Sharing the field among bonds: the XYZ model in a field on two triangles that share a side

Each site has a spin ½ with Pauli matrices X, Y, Z, and a string is a product of these. Enclose the lowest eigenvalue E₀ of
  (a) H = −7X₁X₂ − Y₁Y₂ + Z₁Z₂ − 7X₁X₃ − Y₁Y₃ + Z₁Z₃ − 5X₂X₃ − 2Y₂Y₃ − Z₂Z₃ − 9X₂X₄ − 3Y₂Y₄ − Z₂Z₄ − 9X₃X₄ − 3Y₃Y₄ − Z₃Z₄ − 8Z₁ − 10Z₂ − 10Z₃ − 8Z₄
  (b) H = −2X₁X₂ + Y₁Y₂ + 2Z₁Z₂ − 4X₁X₃ − Y₁Y₃ − 4X₂X₃ − Y₂Y₃ − 4X₂X₄ − Y₂Y₄ − 2X₃X₄ + Y₃Y₄ + 2Z₃Z₄ − 4Z₁ − 6Z₂ − 6Z₃ − 4Z₄
  (c) H = −2X₁X₂ − 2Y₁Y₂ − 2X₁X₃ + Y₁Y₃ − 2X₂X₃ + Y₂Y₃ − 2X₂X₄ − 2Y₂Y₄ − 2X₃X₄ − 2Y₃Y₄ − Z₃Z₄ − 4Z₁ − 4Z₂ − 3Z₃ − 3Z₄
  (d) H = −16X₁X₂ − 6Y₁Y₂ + 2Z₁Z₂ − 9X₁X₃ − 4Y₁Y₃ − 18X₂X₃ − 8Y₂Y₃ − 7X₂X₄ − 2Y₂Y₄ + 2Z₂Z₄ − 9X₃X₄ − 4Y₃Y₄ − 18Z₁ − 30Z₂ − 24Z₃ − 12Z₄

Bounds are rounded outwards (lower ones down, upper ones up). Percentages come from the rounded numbers as printed.

(a) Giving each term its own lowest eigenvalue, E₀ ≥ −88. On one bond, ZZ = q = ±1 is conserved, so YY = −qXX and the second Z is q times the first. That leaves two anticommuting strings, so xXX + yYY + zZZ with fields −b and −b′ has the lowest level qz − √((x − qy)² + (b + qb′)²), listed below for q = 1 and then −1. Each site's field may be divided among its bonds so as to raise the total. Split H into the left sides of
  −7X₁X₂ − Y₁Y₂ + Z₁Z₂ − 4Z₁ − 4Z₂ ≥ min(1 − √(6² + 8²), −1 − √(8² + 0²)) = −9
  −7X₁X₃ − Y₁Y₃ + Z₁Z₃ − 4Z₁ − 4Z₃ ≥ −9
  −5X₂X₃ − 2Y₂Y₃ − Z₂Z₃ − 2Z₂ − 2Z₃ ≥ min(−1 − √(3² + 4²), 1 − √(7² + 0²)) = −6
  −9X₂X₄ − 3Y₂Y₄ − Z₂Z₄ − 4Z₂ − 4Z₄ ≥ min(−1 − √(6² + 8²), 1 − √(12² + 0²)) = −11
  −9X₃X₄ − 3Y₃Y₄ − Z₃Z₄ − 4Z₃ − 4Z₄ ≥ −11
So E₀ ≥ −46.

Both values of q tie on every bond, as these fields are tuned to make a product state exact. With ⟨Z⟩ = 1/2 and ⟨X⟩ = √3/2 on every site, ⟨H⟩ = −37·(3/4) − 1/4 − 36·(1/2) = −46. The bounds meet, so E₀ = −46.

(b) Term by term, E₀ ≥ −45. Split H into the left sides of
  −2X₁X₂ + Y₁Y₂ + 2Z₁Z₂ − 2Z₁ − 2Z₂ ≥ min(2 − √(3² + 4²), −2 − √(1² + 0²)) = −3
  −4X₁X₃ − Y₁Y₃ − 2Z₁ − 2Z₃ ≥ min(−√(3² + 4²), −√(5² + 0²)) = −5
  −4X₂X₃ − Y₂Y₃ − 2Z₂ − 2Z₃ ≥ −5
  −4X₂X₄ − Y₂Y₄ − 2Z₂ − 2Z₄ ≥ −5
  −2X₃X₄ + Y₃Y₄ + 2Z₃Z₄ − 2Z₃ − 2Z₄ ≥ −3
So E₀ ≥ −21.

With ⟨Z⟩ = 1/2 and ⟨X⟩ = √3/2 on every site, ⟨H⟩ = −16·(3/4) + 4·(1/4) − 20·(1/2) = −21. The bounds meet, so E₀ = −21.

(c) Term by term, E₀ ≥ −33. Split H into the left sides of
  −2X₁X₂ − 2Y₁Y₂ − (5/2)Z₁ − (3/2)Z₂ ≥ min(−√(0² + 4²), −√(4² + 1²)) = −√17
  −2X₁X₃ + Y₁Y₃ − (3/2)Z₁ − (1/2)Z₃ ≥ min(−√(3² + 2²), −√(1² + 1²)) = −√13
  −2X₂X₃ + Y₂Y₃ − (1/2)Z₂ − (3/2)Z₃ ≥ −√13
  −2X₂X₄ − 2Y₂Y₄ − 2Z₂ − 2Z₄ ≥ min(−√(0² + 4²), −√(4² + 0²)) = −4
  −2X₃X₄ − 2Y₃Y₄ − Z₃Z₄ − Z₃ − Z₄ ≥ min(−1 − √(0² + 2²), 1 − √(4² + 0²)) = −3
So E₀ ≥ −7 − 2√13 − √17 ≥ −18.3343.

For an upper bound, start from the state with Z₁ = Z₂ = Z₃ = Z₄ = 1. With c = cos θ and s = sin θ, U = exp(iθG/2) has U†PU = cP + i·sPG if P anticommutes with G. Apply U in turn for
  G = X₂Y₃, c₁ = 12/13, s₁ = −5/13
  G = Y₁X₃, c₂ = 12/13, s₂ = −5/13
Only products of the fixed strings have nonzero means in the starting state, so ⟨X₁X₂⟩ = s₁s₂ = 25/169, ⟨Y₁Y₂⟩ = ⟨X₂X₄⟩ = ⟨Y₂Y₄⟩ = ⟨X₃X₄⟩ = ⟨Y₃Y₄⟩ = 0, ⟨X₁X₃⟩ = −s₂ = 5/13, ⟨Y₁Y₃⟩ = c₁s₂ = −60/169, ⟨X₂X₃⟩ = −s₁ = 5/13, ⟨Y₂Y₃⟩ = s₁c₂ = −60/169, ⟨Z₃Z₄⟩ = ⟨Z₃⟩ = c₁c₂ = 144/169, ⟨Z₁⟩ = c₂ = 12/13, ⟨Z₂⟩ = c₁ = 12/13, ⟨Z₄⟩ = 1. This gives ⟨H⟩ = −2·(25/169) − 2·(5/13) − 60/169 − 2·(5/13) − 60/169 − 144/169 − 4·(12/13) − 4·(12/13) − 3·(144/169) − 3 = −2761/169 ≤ −16.3372.

Hence −18.3343 ≤ E₀ ≤ −16.3372, a gap of 12% of the trial energy's depth below the spectrum's mean (at 0). Numerically (uncertified) E₀ ≈ −16.6034, so the lower bound has 87% of the slack.

(d) Term by term, E₀ ≥ −171. Split H into the left sides of
  −16X₁X₂ − 6Y₁Y₂ + 2Z₁Z₂ − 12Z₁ − 12Z₂ ≥ min(2 − √(10² + 24²), −2 − √(22² + 0²)) = −24
  −9X₁X₃ − 4Y₁Y₃ − 6Z₁ − 6Z₃ ≥ min(−√(5² + 12²), −√(13² + 0²)) = −13
  −18X₂X₃ − 8Y₂Y₃ − 12Z₂ − 12Z₃ ≥ min(−√(10² + 24²), −√(26² + 0²)) = −26
  −7X₂X₄ − 2Y₂Y₄ + 2Z₂Z₄ − 6Z₂ − 6Z₄ ≥ min(2 − √(5² + 12²), −2 − √(9² + 0²)) = −11
  −9X₃X₄ − 4Y₃Y₄ − 6Z₃ − 6Z₄ ≥ −13
So E₀ ≥ −87.

With ⟨Z⟩ = 2/3 and ⟨X⟩ = √5/3 on every site, ⟨H⟩ = −59·(5/9) + 4·(4/9) − 84·(2/3) = −87. The bounds meet, so E₀ = −87.